Raising a lower bound a few operators at a time: 7 electrons in 5 orbitals of ClO at 1.54 Å

ClO, with its nuclei 1.54 Å apart along z. We keep 7 electrons in 5 localized ROHF/cc-pVTZ orbitals of the doublet, and freeze the other 18. Filled in the mean field: 1 = σ(Cl–O), 2 = py(Cl), 3 = px(O). Half filled: 4 = py(O). Empty: 5 = σ*(Cl–O).

Let a_p and b_p remove an up and a down electron from orbital p, and E_pq = a_p†a_q + b_p†b_q. Then H = Σ h_pq E_pq + ½ Σ (pq|rs) (E_pq E_rs − δ_qr E_ps) is defined by these rounded integrals, with h_pq = h_qp and (pq|rs) = (qp|rs) = (rs|pq). Any others are set to zero. That can drop small repulsion integrals, apart from their mean field, which we add to h. With that and the rounding, this H is only a model of the active space. Energies are in millihartree.
h11 = −4504, h22 = −3001, h33 = −3930, h44 = −3758, h55 = −3229, h15 = 498, h24 = −467
(11|11) = 787, (11|22) = 463, (11|33) = 622, (11|44) = 595, (11|55) = 623, (22|22) = 498, (22|33) = 351, (22|44) = 381, (22|55) = 444, (33|33) = 787, (33|44) = 672, (33|55) = 535, (44|44) = 710, (44|55) = 526, (55|55) = 561
(12|12) = 31, (13|13) = 47, (14|14) = 34, (15|15) = 163, (23|23) = 5, (24|24) = 75, (25|25) = 25, (34|34) = 35, (35|35) = 26, (45|45) = 26
(11|15) = −98, (11|24) = 75, (22|15) = 51, (22|24) = −44, (33|15) = −183, (33|24) = 131, (44|15) = −160, (44|24) = 130, (55|15) = −61, (55|24) = 38
(12|14) = 20, (12|25) = 17, (12|45) = −17, (13|35) = −28, (14|25) = −6, (14|45) = −26, (15|24) = −82, (23|34) = 12

E₀ is the lowest energy of this finite-basis H for 7 electrons with total spin 1/2. ⟨H⟩ is linear in the moments γ_pq = ⟨E_pq⟩ and Γ(pq|rs) = ⟨E_pq E_rs⟩ − δ_qr γ_ps, the spin-free one- and two-electron reduced density matrices (RDMs). As H is real, we can take the state to be real, with γ_pq = γ_qp and Γ(pq|rs) = Γ(rs|pq) = Γ(qp|sr). Minimizing ⟨H⟩ over all values of the moments that meet a chosen set of necessary conditions is a semidefinite program, and gives a lower bound (the variational 2-RDM method, or bootstrap).

Our operators are the excitations E_pq, the triplet excitations M_pq = √6 b_p†a_q, the singlet pairs S_pq = b_q a_p + b_p a_q, the triplet pairs T_pq = √6 a_q a_p, the hole pairs S† and T†, and c_p = √2 a_p and c†. The square roots only clear fractions. Averaging a state over all directions of its spin leaves γ and Γ unchanged, so we always do so, for trial states too. Then γ and Γ determine the averages of our operators' products. Normal ordering gives
⟨E_pq†E_rs⟩ = δ_pr γ_qs + Γ(qp|rs)
⟨M_pq†M_rs⟩ = 3δ_pr γ_qs − Γ(qp|rs) − 2Γ(qs|rp)
⟨S_pq†S_rs⟩ = Γ(pr|qs) + Γ(ps|qr)
⟨T_pq†T_rs⟩ = Γ(pr|qs) − Γ(ps|qr)
For holes, add 2δ_pq w_rs + 2δ_rs w_pq − δ_ps w_rq − δ_rq w_ps to each Γ(pq|rs), where w = δ − γ.

The N-representability conditions that we impose are:
- Sum rules, two for the number of electrons and one for the total spin: R = Σ γ_pp − 7, R_pq = Σ_r Γ(pq|rr) − 6γ_pq and V = Σ Γ(pq|qp) + 12 are zero.
- Box bounds: 0 ≤ γ_pp ≤ 2, 0 ≤ Γ(pp|qq) ≤ 4, and any other γ is within ±1 and Γ within ±2.
- ⟨A†A⟩ ≥ 0 for each single operator A above.
- The square O†O has ⟨O†O⟩ ≥ 0 for every real combination O of the operators in a chosen basis, so that their moment matrix ⟨A†B⟩ is positive semidefinite. It has a block for each type of operator, and the constant 1 counts as type E. Complete blocks give the P (S, T), Q (S†, T†) and G (E, M) conditions.

This H is small enough to diagonalize, so we do that first. To make a trial state, we take the main kets of the exact lowest state, and optimize and round their amplitudes. This trial state, which we don't normalize, gives an upper bound. In its kets, pq creates the singlet pair a_p†b_q† + a_q†b_p†, pp creates a_p†b_p†, and a lone p creates a_p†.
ψ = 100|11 22 33 4⟩ − 8|11 33 44 2⟩ − 8|22 33 55 4⟩ − 7|15 33 44 2⟩ − 3|22 33 45 1⟩ − 2|11 22 55 4⟩ − 2|11 33 55 4⟩
Its energy is U ≈ −15852.267, and its correlation energy, counted from its first ket, is 26. The orbitals hold 1.98, 1.98, 2.00, 1.02 and 0.03 electrons, each rounded separately. By the gap we mean U minus the lower bound, and by a gain or loss a rise or fall of the lower bound. We also solve with complete blocks beforehand, and use that bound and E₀ to judge our progress and decide when to stop.

We start from 50 operators, and add 10 by a quick search that, after each solve, takes the candidate with the highest estimated gain per operator. That gives this basis:
Complete blocks: M, S, T†
Block E: E15, E42, E51
Block S†: S12†, S15†, S22†, S24†, S25†, S33†, S44†
The bound is then −15891.3.

At each step we look for single operators or small groups that would rule out the current minimizer, and shortlist them, mainly by cheap estimates that use ψ. We try each candidate by solving again, and keep the one that raises the bound most per operator. Those that we show or work through are picked afterwards: the winner, and a sample that favours large gains and violations. Choices are made before rounding, and ties or very near ties are broken arbitrarily. Gains, losses and computed bounds follow from the rounded gaps, so a very small gain or loss shows as zero. Moments, matrix entries, weights and other diagnostics are each rounded from unrounded values, so they can disagree in the last digits, or show as zero when small. Numbers are computed in floating point unless they are called proved. Proved bounds are rounded outwards, and the windows between them come from the printed numbers, as do percentages. By the minimizer we mean the optimal moments, taken near their analytic centre if they aren't unique.

The dual solution is a certificate: it writes ⟨H⟩ as the bound plus nonnegative terms, such as weighted squares. A term's slack is its value in ψ, so the slacks add up to the gap and show where the bound, or ψ, falls short. In a tight certificate, an operator's square can therefore have a large weight only if the operator nearly annihilates ψ. A certificate's split into squares isn't unique, so squares that we quote in different places can come from different splits. If a square averages to −v at the minimizer, forcing it up to zero should raise the bound by about kv²/2, where k is its stiffness. A new operator often gains more than that, since it allows other squares too. One extra solve gives the stiffness of every square: 1/k = gᵀ(∇²Φ)⁻¹g, where g is the gradient of that average with respect to the independent moments, and Φ = −μ Σ log det is the interior-point solver's barrier, summed over the blocks and scalar inequalities, at the central path's point with μ = gap/200.

Step 1. The gap is 39.0. We try 22 candidates, and show 7.
Slack in each block or other part of the certificate, leaving out any that rounds to zero: single operators 2.4, E 7.7, M 17.4, S 4.9, S† 2.2, T† 4.4.
add | lowest eigenvector of the enlarged matrix | eigenvalue −v | eigenvector's square in ψ | k | kv²/2 | gain
E22, E24, E33 | 0.7 E15 − 0.4 E33 + 0.4 E22 − 0.4 E24 + … | −0.27 | 0.051 | 420 | 15 | 19.7
E24 | 0.9 E15 − 0.4 E24 − 0.2 E42 + 0.2 E51 | −0.065 | 0.027 | 1800 | 3.8 | 7.3
S11† | 0.7 S11† + 0.6 S44† + 0.2 S24† + 0.2 S33† + … | −0.27 | 0.016 | 120 | 4.4 | 3.0
S11†, S55† | 0.7 S11† + 0.5 S44† + 0.3 S22† + 0.2 S55† + … | −0.41 | 0.077 | 130 | 11 | 20.9
S14† | 0.8 S14† − 0.6 S25† − 0.3 S12† | −0.11 | 0.012 | 700 | 4.2 | 5.3
S45† | 0.8 S12† + 0.5 S25† − 0.2 S45† | −0.019 | 0.034 | 3300 | 0.6 | 1.3
T25, T45 | 0.8 T25 − 0.6 T45 | −0.033 | 0.051 | 560 | 0.3 | 0.3
We keep S11† and S55†. To see why S11† and S55† go together, note that S11†|22 33 55 4⟩ = S55†|11 22 33 4⟩. These kets have amplitudes −8 and 100 in ψ, so they cancel in S11† + 0.08 S55†. Its square averages to 0.00016 in ψ, against 0.025 for S11† alone. The new certificate has S55† in the square of S11† + 0.4 S22† + 0.34 S15† + 0.17 S55† + …, with weight 100, and its cross terms with S55† supply 66 of the coefficient 163 of Γ(15|15) in ⟨H⟩.

Step 2. The gap is 18.13. We try 19 candidates, and show 10.
Terms with most slack, taking at most one from each block: the square of T12† − 0.82 T25† − 0.8 T14† + 0.09 T45† with weight 72 has 3.8; the square of M45 + 0.82 M25 + 0.21 M21 + 0.16 M41 + … with weight 53 has 3.3; the square of E15 − 0.19 E42 + 0.13 E51 with weight 300 has 2.6.
(a) The minimizer has Γ(15|51) = −0.08 (0.01 in ψ; coefficient 163 in ⟨H⟩, counting every term with this moment) and Γ(15|42) = 0.07 (−0.01 in ψ; coefficient −164 in ⟨H⟩). For A = E15, B = E24, C = E42 and D = E51,
⟨A†A⟩ = γ55 + Γ(15|51) = 0.057
⟨A†B⟩ = Γ(15|42) = 0.069, ⟨B†B⟩ = γ44 + Γ(24|42) = 0.18
⟨A†C⟩ = Γ(15|24) = 0.16, ⟨B†C⟩ = Γ(24|24) = −0.03, ⟨C†C⟩ = γ22 + Γ(24|42) = 0.86
⟨A†D⟩ = Γ(15|15) = −0.22, ⟨B†D⟩ = Γ(15|24) = 0.16, ⟨C†D⟩ = Γ(15|42) = 0.07, ⟨D†D⟩ = γ11 + Γ(15|51) = 1.86
So O = A − 0.5B − 0.2C + 0.2D has ⟨O†O⟩ = −0.054, against 0.020 in ψ.
Adding E24 would give the enlarged matrix the lowest eigenvalue −0.042, whose eigenvector's square has stiffness 2500, which suggests a gain of 2.2. It gains 5.08.
(b) The minimizer has γ44 = 1.17 (1.02 in ψ) and Γ(14|41) = −1.13 (−1.00 in ψ; coefficient 34 in ⟨H⟩). For A = S14† and B = S25†,
⟨A†A⟩ = 2 − γ11 − γ44 + Γ(11|44) + Γ(14|41) = 0
⟨A†B⟩ = Γ(12|45) + Γ(15|42) = 0.085, ⟨B†B⟩ = 2 − γ22 − γ55 + Γ(22|55) + Γ(25|52) = 0.08
So O = A − 0.6B has ⟨O†O⟩ = −0.073, against 0.020 in ψ.
Adding S14† would give eigenvalue −0.060 and stiffness 810, so we expect 1.5. It gains 2.22.
(c) The minimizer has Γ(24|55) = 0.14 (0.00 in ψ; coefficient 76 in ⟨H⟩) and Γ(25|54) = −0.11 (0.00 in ψ; coefficient 0 in ⟨H⟩). For A = T25 and B = T45,
⟨A†A⟩ = Γ(22|55) − Γ(25|52) = 0.1856
⟨A†B⟩ = Γ(24|55) − Γ(25|54) = 0.2488, ⟨B†B⟩ = Γ(44|55) − Γ(45|54) = 0.323
So O = A − 0.8B has ⟨O†O⟩ = −0.0058, against 0.081 in ψ.
Adding T25 and T45 would give eigenvalue −0.0037 and stiffness 550, so we expect less than 0.01. They gain 0.00.
Gains from other candidates: the constant → 0.47; E11 → 0.51; E22, E24 and E33 → 10.66; E22 and E33 → 7.06; E22, E33 and E55 → 7.35; E25 and E45 → 2.84; S23† and S34† → 4.54.
We keep E24, which moves an electron from py(O) to py(Cl). Since E24 puts an electron into the nearly full py(Cl), it nearly annihilates ψ, and its square averages to only 0.016 there. The new certificate has E24 in the square of E15 − 0.2 E24 − 0.16 E42 + 0.13 E51, with weight 343, and its cross terms with E24 supply −137 of the coefficient −164 of Γ(15|42) in ⟨H⟩.

Step 3. The gap is 13.05. We try 21 candidates, and show 10.
Terms with most slack: the square of M15 − 0.73 M55 + 0.54 M24 + 0.16 M44 + … with weight 41 has 2.6; the square of T12† − 0.67 T14† − 0.57 T25† + 0.07 T45† with weight 85 has 2.4.
(a) The minimizer has Γ(15|51) = −0.046 (0.01 in ψ; coefficient 163 in ⟨H⟩), γ15 = 0.0587 (0.038 in ψ; coefficient 996 in ⟨H⟩), Γ(22|22) = 1.806 (1.97 in ψ), γ11 = 1.95, γ22 = 1.896, γ55 = 0.096, Γ(15|15) = −0.213 and Γ(15|22) = 0.043. For O = E15 + 0.46 E22 + 0.1 E51 − 0.9,
⟨O†O⟩ = [γ55 + Γ(15|51)] + 0.2116[γ22 + Γ(22|22)] + 0.01[γ11 + Γ(15|51)] + 0.81 + 1.012Γ(15|22) + 0.2Γ(15|15) − 1.98γ15 − 0.828γ22 = 1.662 (diagonal) − 1.685 (cross terms) = −0.023, against 0.015 in ψ.
Adding the constant and E22 would give eigenvalue −0.024 and stiffness 11000, so we expect 3.2. They gain 6.17, and separately they gain 0.20 and 0.00.
(b) The minimizer has Γ(15|33) = 0.150 (0.08 in ψ; coefficient −366 in ⟨H⟩), Γ(33|33) = 1.825 (2.00 in ψ), γ33 = 1.911 and Γ(22|33) = 3.634. For O = E15 − 0.57 E33 + 0.54 E22,
⟨O†O⟩ = [γ55 + Γ(15|51)] + 0.3249[γ33 + Γ(33|33)] + 0.2916[γ22 + Γ(22|22)] − 1.14Γ(15|33) + 1.08Γ(15|22) − 0.6156Γ(22|33) = 0.0500 + 1.2138 + 1.0795 − 0.1710 + 0.0464 − 2.2371 = −0.0184, against 0.026 in ψ.
Adding E22 and E33 would give eigenvalue −0.069 and stiffness 640, so we expect 1.5. They gain 5.58, and separately they gain 0.00 and 0.58.
Gains from other candidates: the constant and E33 → 2.54; E11 and E22 → 4.00; E22, E33 and E55 → 5.67; E33 → 0.58; E55 → 0.56; S13† and S35† → 1.97; S14† → 0.88; S23† and S34† → 4.70.
We keep the constant and E22. The new certificate has E22 in the square of E15 + 0.31 E22 − 0.28 E24 − 0.61 + …, with weight 432.

Step 4. The gap is 6.88. We try 15 candidates, and show 9.
Terms with most slack: the square of M15 − 0.52 M55 − 0.21 M11 + 0.2 M24 + … with weight 81 has 1.9; the square of S33† + 0.69 S22† + 0.49 S44† + 0.33 S11† + … with weight 45 has 0.8; the square of E15 + 0.31 E22 − 0.28 E24 − 0.61 + … with weight 432 has 0.7.
The minimizer has Γ(14|41) = −1.0614 (−1.00 in ψ; coefficient 34 in ⟨H⟩), Γ(14|45) = 0.139 (0.02 in ψ; coefficient −52 in ⟨H⟩), γ44 = 1.0720 and Γ(45|54) = −0.04. For O = E14 − 0.1 E54,
⟨O†O⟩ = [γ44 + Γ(14|41)] + 0.01[γ44 + Γ(45|54)] − 0.2Γ(14|45) = 0.0106 + 0.0103 − 0.0278 = −0.0069, against 0.022 in ψ.
Adding E14 and E54 would give eigenvalue −0.0080 and stiffness 2100, so we expect 0.07. They gain 0.08, though neither helps alone.
Other candidates:
add | eigenvector | −v | in ψ | k | kv²/2 | gain
E21, E41, E45 | 0.9 E45 − 0.3 E21 − 0.2 E41 | −0.024 | 0.015 | 1700 | 0.49 | 0.67
E25, E41, E45 | 0.9 E45 + 0.3 E25 − 0.2 E41 | −0.022 | 0.021 | 1300 | 0.31 | 0.30
E25, E45 | 0.8 E45 + 0.6 E25 | −0.0033 | 0.0044 | 2000 | 0.01 | 0.01
E33 | 0.7 E15 − 0.4 E33 − 0.4 E24 + 0.3 E22 + … | −0.025 | 0.0029 | 1600 | 0.50 | 1.06
E44 | 0.8 E15 + 0.2 E44 + 0.1 E22 − 0.6 + … | −0.0061 | 0.00090 | 7100 | 0.13 | 0.50
E55 | 0.6 E15 − 0.4 E24 + 0.2 E55 − 0.6 + … | −0.0045 | 0.0020 | 22000 | 0.22 | 1.03
S14† | 0.8 S14† − 0.5 S12† − 0.4 S25† | −0.0037 | 0.0080 | 2500 | 0.02 | 0.03
S23†, S34† | 0.8 S34† + 0.7 S23† | −0.058 | 0.0002 | 560 | 0.94 | 1.86
We keep E33, which counts the electrons in px(O). The new certificate has E33 in the square of E15 + 0.31 E22 + 0.11 E51 − 0.06 E33 − 0.5 + …, with weight 451, and its cross terms with E33 supply −61 of the coefficient −366 of Γ(15|33) in ⟨H⟩.

Step 5. The gap is 5.82. We try 11 candidates, and show 6.
The minimizer has Γ(14|41) = −1.026 (−0.999 in ψ; coefficient 34 in ⟨H⟩) and Γ(14|45) = 0.12 (0.02 in ψ; coefficient −52 in ⟨H⟩). For A = S14† and B = S45†,
⟨A†A⟩ = 2 − γ11 − γ44 + Γ(11|44) + Γ(14|41) = 0
⟨A†B⟩ = −γ15 + Γ(14|45) + Γ(15|44) = 0.15, ⟨B†B⟩ = 2 − γ44 − γ55 + Γ(44|55) + Γ(45|54) = 0.96
So O = A − 0.1B has ⟨O†O⟩ = −0.020, against 0.010 in ψ.
Adding S14† and S45† would give eigenvalue −0.022 and stiffness 3000, so we expect 0.73. They gain 0.51, and separately they gain 0.27 and 0.00.
Other candidates:
add | eigenvector | −v | in ψ | k | kv²/2 | gain
E14, E52, E54 | E14 − 0.1 E54 + 0.03 E52 | −0.0095 | 0.023 | 2100 | 0.09 | 0.09
E14, E54 | E14 − 0.1 E54 | −0.0077 | 0.025 | 2100 | 0.06 | 0.07
E44 | 0.7 E15 − 0.4 E24 − 0.3 E44 + 0.4 + … | −0.0042 | 0.0023 | 31000 | 0.27 | 0.78
E55 | 0.7 E15 + 0.3 E22 + 0.1 E55 − 0.5 + … | −0.0012 | 0.0012 | 110000 | 0.08 | 0.36
S23†, S34† | 0.7 S34† + 0.7 S23† | −0.026 | 0.0002 | 1300 | 0.44 | 0.86
We keep E44, which counts the electrons in py(O).

Step 6. The gap is 5.04. We try 7 candidates, and show 6.
Slack by part: single operators 0.4, E 0.7, M 2.9, S 0.1, S† 0.5, T† 0.4.
Terms with most slack: the square of M15 + 0.22 M22 + 0.15 M24 + 0.13 M33 + … with weight 110 has 1.6; the square of E15 − 0.32 E24 − 0.29 E33 + 0.65 + … with weight 441 has 0.7.
The minimizer has Γ(14|45) = 0.12 (0.02 in ψ; coefficient −52 in ⟨H⟩) and Γ(14|41) = −1.012 (−0.999 in ψ; coefficient 34 in ⟨H⟩). For A = E14, B = E54 and C = E52,
⟨A†A⟩ = γ44 + Γ(14|41) = 0.005
⟨A†B⟩ = Γ(14|45) = 0.121, ⟨B†B⟩ = γ44 + Γ(45|54) = 1.01
⟨A†C⟩ = Γ(14|25) = −0.05, ⟨B†C⟩ = γ24 + Γ(25|54) = 0.07, ⟨C†C⟩ = γ22 + Γ(25|52) = 1.95
So O = A − 0.1B + 0.03C has ⟨O†O⟩ = −0.011, against 0.019 in ψ.
Adding E14, E52 and E54 would give eigenvalue −0.011 and stiffness 2900, so we expect 0.18. They gain 0.13, though none of them helps alone.
Other candidates:
add | eigenvector | −v | in ψ | k | kv²/2 | gain
E11 | E15 + 0.2 E22 − 0.1 E11 − 0.1 + … | −0.00050 | 0.00082 | 230000 | 0.03 | 0.10
E14, E54 | E14 − 0.1 E54 | −0.0090 | 0.025 | 2900 | 0.12 | 0.10
S14† | 0.8 S14† + 0.6 S25† + 0.05 S12† | −0.010 | 0.0008 | 8900 | 0.45 | 0.57
S14†, S45† | 0.9 S14† + 0.4 S12† − 0.2 S45† + 0.05 S25† | −0.021 | 0.014 | 2700 | 0.60 | 0.82
S45† | 0.8 S12† − 0.6 S25† − 0.1 S45† | −0.0025 | 0.0019 | 6500 | 0.02 | 0.04
We keep S14†, which puts a singlet pair into σ(Cl–O) and py(O). Since S14† puts an electron into the nearly full σ(Cl–O), it nearly annihilates ψ, and its square averages to only 0.0071 there. The new certificate has S14† in the square of S25† + 0.71 S14† + 0.4 S12†, with weight 66, and its cross terms with S14† supply 37 of the coefficient 150 of Γ(11|24) in ⟨H⟩.

Step 7. The gap is 4.47. We try 11 candidates, and show 6.
(a) The minimizer has Γ(14|45) = 0.12 (0.02 in ψ; coefficient −52 in ⟨H⟩) and Γ(14|41) = −1.007 (−0.999 in ψ; coefficient 34 in ⟨H⟩). For A = S14† and B = S45†,
⟨A†A⟩ = 2 − γ11 − γ44 + Γ(11|44) + Γ(14|41) = 0.008
⟨A†B⟩ = −γ15 + Γ(14|45) + Γ(15|44) = 0.126, ⟨B†B⟩ = 2 − γ44 − γ55 + Γ(44|55) + Γ(45|54) = 0.97
So O = A − 0.1B has ⟨O†O⟩ = −0.0075, against 0.010 in ψ.
Adding S45† would give eigenvalue −0.013 and stiffness 2900, so we expect 0.25. It gains 0.25.
(b) The minimizer has Γ(14|45) = 0.12 (0.02 in ψ; coefficient −52 in ⟨H⟩). For A = E45, B = E21 and C = E41,
⟨A†A⟩ = γ55 + Γ(45|54) = 0.019
⟨A†B⟩ = Γ(12|45) = 0.003, ⟨B†B⟩ = γ11 + Γ(12|21) = 0.014
⟨A†C⟩ = γ15 + Γ(14|45) = 0.144, ⟨B†C⟩ = Γ(12|41) = −0.061, ⟨C†C⟩ = γ11 + Γ(14|41) = 0.96
So O = A − 0.6B − 0.2C has ⟨O†O⟩ = −0.013, against 0.010 in ψ.
Adding E21, E41 and E45 would give eigenvalue −0.0094 and stiffness 7900, so we expect 0.35. They gain 0.51, though none of them helps alone.
Gains from other candidates: E11 → 0.08; E31 and E35 → 0.02; E35 and E53 → 0.18; E41 and E45 → 0.01.
We keep S45†, which puts a singlet pair into py(O) and σ*(Cl–O). Note that S12†|15 33 44 2⟩ = −S45†|11 22 33 4⟩. These kets have amplitudes −7 and 100 in ψ, so they cancel in S12† − 0.07 S45†. Its square averages to 0.000017 in ψ, against 0.0048 for S12† alone. The new certificate has S45† in the square of S14† + 0.88 S12† + 0.69 S25† − 0.13 S45†, with weight 35, and its cross terms with S45† supply −8.8 of the coefficient −52 of Γ(14|45) in ⟨H⟩.

Step 8. The gap is 4.22. We try 9 candidates, and show 6.
(a) The minimizer has Γ(24|33) = 0.151 (0.160 in ψ; coefficient 262 in ⟨H⟩) and Γ(22|33) = 3.947 (3.965 in ψ). For A = S34† and B = S23†,
⟨A†A⟩ = 2 − γ33 − γ44 + Γ(33|44) + Γ(34|43) = 0
⟨A†B⟩ = −γ24 + Γ(23|34) + Γ(24|33) = −0.011, ⟨B†B⟩ = 2 − γ22 − γ33 + Γ(22|33) + Γ(23|32) = 0.002
So O = A + 0.9B has ⟨O†O⟩ = −0.018, against 0.0004 in ψ.
Adding S23† and S34† would give eigenvalue −0.010 and stiffness 5600, so we expect 0.28. They gain 0.55, though neither helps alone.
(b) The minimizer has Γ(14|45) = 0.09 (0.02 in ψ; coefficient −52 in ⟨H⟩). For A = E45, B = E21 and C = E41,
⟨A†A⟩ = γ55 + Γ(45|54) = 0.016
⟨A†B⟩ = Γ(12|45) = 0.0007, ⟨B†B⟩ = γ11 + Γ(12|21) = 0.016
⟨A†C⟩ = γ15 + Γ(14|45) = 0.128, ⟨B†C⟩ = Γ(12|41) = −0.070, ⟨C†C⟩ = γ11 + Γ(14|41) = 0.97
So O = A − 0.6B − 0.2C has ⟨O†O⟩ = −0.0083, against 0.010 in ψ.
Adding E21, E41 and E45 would give eigenvalue −0.0068 and stiffness 15000, so we expect 0.35. They gain 0.54, though none of them helps alone.
Gains from other candidates: E11 → 0.08; E25, E45 and E52 → 0.23; E55 → 0.08; S13† and S35† → 0.08.
We keep S23† and S34†. The new certificate has S34† in the square of S34† + 0.42 S23†, with weight 100, and its cross terms with S34† supply 83 of the coefficient 262 of Γ(24|33) in ⟨H⟩.

Step 9. The gap is 3.67. We try 7 candidates, and show 4.
(a) The minimizer has Γ(13|35) = −0.032 (−0.038 in ψ; coefficient −56 in ⟨H⟩) and γ15 = 0.032 (0.038 in ψ; coefficient 996 in ⟨H⟩). For A = S13† and B = S35†,
⟨A†A⟩ = 2 − γ11 − γ33 + Γ(11|33) + Γ(13|31) = 0
⟨A†B⟩ = −γ15 + Γ(13|35) + Γ(15|33) = 0.00067, ⟨B†B⟩ = 2 − γ33 − γ55 + Γ(33|55) + Γ(35|53) = 0.0007
So O = A − 0.6B has ⟨O†O⟩ = −0.00055, against 0 in ψ.
Adding S13† and S35† would give eigenvalue −0.00040 and stiffness 31000, so we expect less than 0.01. They gain 0.01.
(b) The minimizer has Γ(14|45) = 0.10 (0.02 in ψ; coefficient −52 in ⟨H⟩). For A = E45, B = E21 and C = E41,
⟨A†A⟩ = γ55 + Γ(45|54) = 0.016
⟨A†B⟩ = Γ(12|45) = 0.0001, ⟨B†B⟩ = γ11 + Γ(12|21) = 0.013
⟨A†C⟩ = γ15 + Γ(14|45) = 0.132, ⟨B†C⟩ = Γ(12|41) = −0.067, ⟨C†C⟩ = γ11 + Γ(14|41) = 0.97
So O = A − 0.6B − 0.2C has ⟨O†O⟩ = −0.010, against 0.010 in ψ.
Adding E21, E41 and E45 would give eigenvalue −0.0068 and stiffness 29000, so we expect 0.67. They gain 0.59, though none of them helps alone.
(c) The minimizer has Γ(14|45) = 0.10 (0.02 in ψ; coefficient −52 in ⟨H⟩). For A = E45, B = E25 and C = E41,
⟨A†A⟩ = γ55 + Γ(45|54) = 0.0164
⟨A†B⟩ = Γ(25|54) = −0.0055, ⟨B†B⟩ = γ55 + Γ(25|52) = 0.003
⟨A†C⟩ = γ15 + Γ(14|45) = 0.132, ⟨B†C⟩ = Γ(14|25) = −0.060, ⟨C†C⟩ = γ11 + Γ(14|41) = 0.97
So O = A − 0.9B − 0.2C has ⟨O†O⟩ = −0.0069, against 0.013 in ψ.
Adding E25, E41 and E45 would give eigenvalue −0.0038 and stiffness 4500, so we expect 0.03. They gain 0.04, though none of them helps alone.
Gains from other candidates: E41 and E45 → 0.02.
We keep E21, E41 and E45. Note that E21|11 33 44 2⟩ = E41|11 22 33 4⟩. These kets have amplitudes −8 and 100 in ψ, so they cancel in E21 + 0.08 E41. Its square averages to 0.0059 in ψ, against 0.012 for E21 alone. The new certificate has E41 in the square of E45 − 0.93 E21 − 0.18 E41, with weight 89, and its cross terms with E41 supply −32 of the coefficient −52 of Γ(14|45) in ⟨H⟩.

With 14 operators added, the bound is −15855.35 and the gap is 3.08. We stop here, because little is left to gain in this way.

To judge what completing one block would gain, we can add up kv²/2 over the negative eigenvectors that it would have at the last minimizer:
block | lowest eigenvalue | Σ kv²/2 | gain
E | −0.0044 | 0.31 | 0.38
S† | −0.00092 | 0.01 | 0.03
T | 0.017 | 0 | 0.00
Completing every block, which gives all of P, Q and G, would leave a gap of 2.688. Adding the T1 and T2 conditions as well, ⟨O†O + OO†⟩ ≥ 0 for every cubic O, would leave 0.563.

For a proof in whole numbers, we take the conditions that we chose, and leave out operators or split blocks wherever that loses little. We then search for whole numbers near their sum-of-squares certificate for 40⟨H⟩, by lattice reduction and simulated annealing, having found nothing good enough for 10⟨H⟩ or 20⟨H⟩. Each Gram matrix Z below is given by its lower triangle. It is positive semidefinite, since in Gaussian elimination no pivot is negative, and a zero pivot has only zeros beside it, and so Σ Z_AB ⟨A†B⟩ ≥ 0.

E15: 17994
1: 5869 3493
E24: −6696 −2260 2603
E33: −3343 −1261 1254 661
E44: −2782 −1392 1068 569 584
E22: 1847 233 −678 −325 −175 300
E42: −2096 −684 784 390 323 −215 245
E51: 2023 672 −760 −377 −317 205 −236 228
Pivots: 17994, 1579, 108, 21, 4.3, 0.02, 0.16, 0.02

E45: 3577
E21: −2897 2356
E41: −597 485 100
Pivots: 3577, 10, 0.13

M15: 1771
M33: 605 603
M55: −251 −223 88
M24: 357 155 −61 78
M44: 139 45 −19 28 11
M51: −139 −45 19 −28 −11 11
Pivots: 1771, 396, 4.9, 3.1, 0.05, 0

S55: 728
S44: 198 59
S11: 60 16 5
S33: 36 9 3 2
S22: 24 7 2 1 1
Pivots: 728, 5.1, 0.04, 0.09, 0

S22†: 4891
S33†: 49 4254
S24†: −1204 240 3864
S11†: 308 467 400 3811
S44†: 351 341 1176 324 2578
S15†: 340 −560 −460 −440 −520 257
S55†: 226 224 0 350 62 −48 48
Pivots: 4891, 4254, 3553, 3684, 2088, 26, 0.03

S12†: 4706
S25†: 1854 4470
S14†: 887 3470 4290
S45†: −374 −102 −160 41
Pivots: 4706, 3740, 1519, 0.05

S34†: 5332
S23†: 1500 3320
Pivots: 5332, 2898

T12†: 3184
T25†: −1174 824
T14†: 572 −539 384
T45†: 78 20 −27 8
Pivots: 3184, 391, 6.0, 0.008

T15†: 7531
T24†: −220 988
Pivots: 7531, 982

T34†: 1106
T23†: −710 474
Pivots: 1106, 18

Single squares, with |O|² = O†O: 2794|E35|² + 5138|S13†|² + 612|T13†|²
Sum rules: −61523 R + 9431 R11 − 6080 R15 + 1199 R22 + 3082 R24 + 9699 R33 + 9695 R44 + 11255 R55 − 1323 V
Subtract the averages of all these from 40⟨H⟩. For example, these coefficients of 40⟨H⟩ split as follows:
γ24: −37360 = −6598 (E) − 4458 (S†) − 7812 (T†) − 18492 (sum rules)
Γ(12|21): 1240 = 2356 (E) + 4706 (S†) − 3184 (T†) − 2646 (sum rules) + 8 (remainder)
Γ(13|31): 1880 = 4526 (single squares) − 2646 (sum rules)
Γ(24|33): 10480 = 3288 (E) − 310 (M) + 3000 (S†) + 1420 (T†) + 3082 (sum rules)
Γ(24|42): 3000 = 2848 (E) − 78 (M) + 3864 (S†) − 988 (T†) − 2646 (sum rules)
The remainder is −634108 − 49γ33 + 10Γ(11|55) + 8Γ(12|21) − 2Γ(22|33) + 12Γ(22|55) + 3Γ(44|44) + 3Γ(44|55), which by the box bounds is at least −634230.
So E₀ ≥ −634230/40. The computed bound was −15855.35, so this shorter proof gives up 0.40.

With the trial state, we have proved −15855.75 ≤ E₀ ≤ −15852.26, a window of 3.49, or 13% of ψ's correlation energy. Our earlier diagonalization gave E₀ ≈ −15852.58, so the lower bound is off by 3.17 and the upper by 0.32.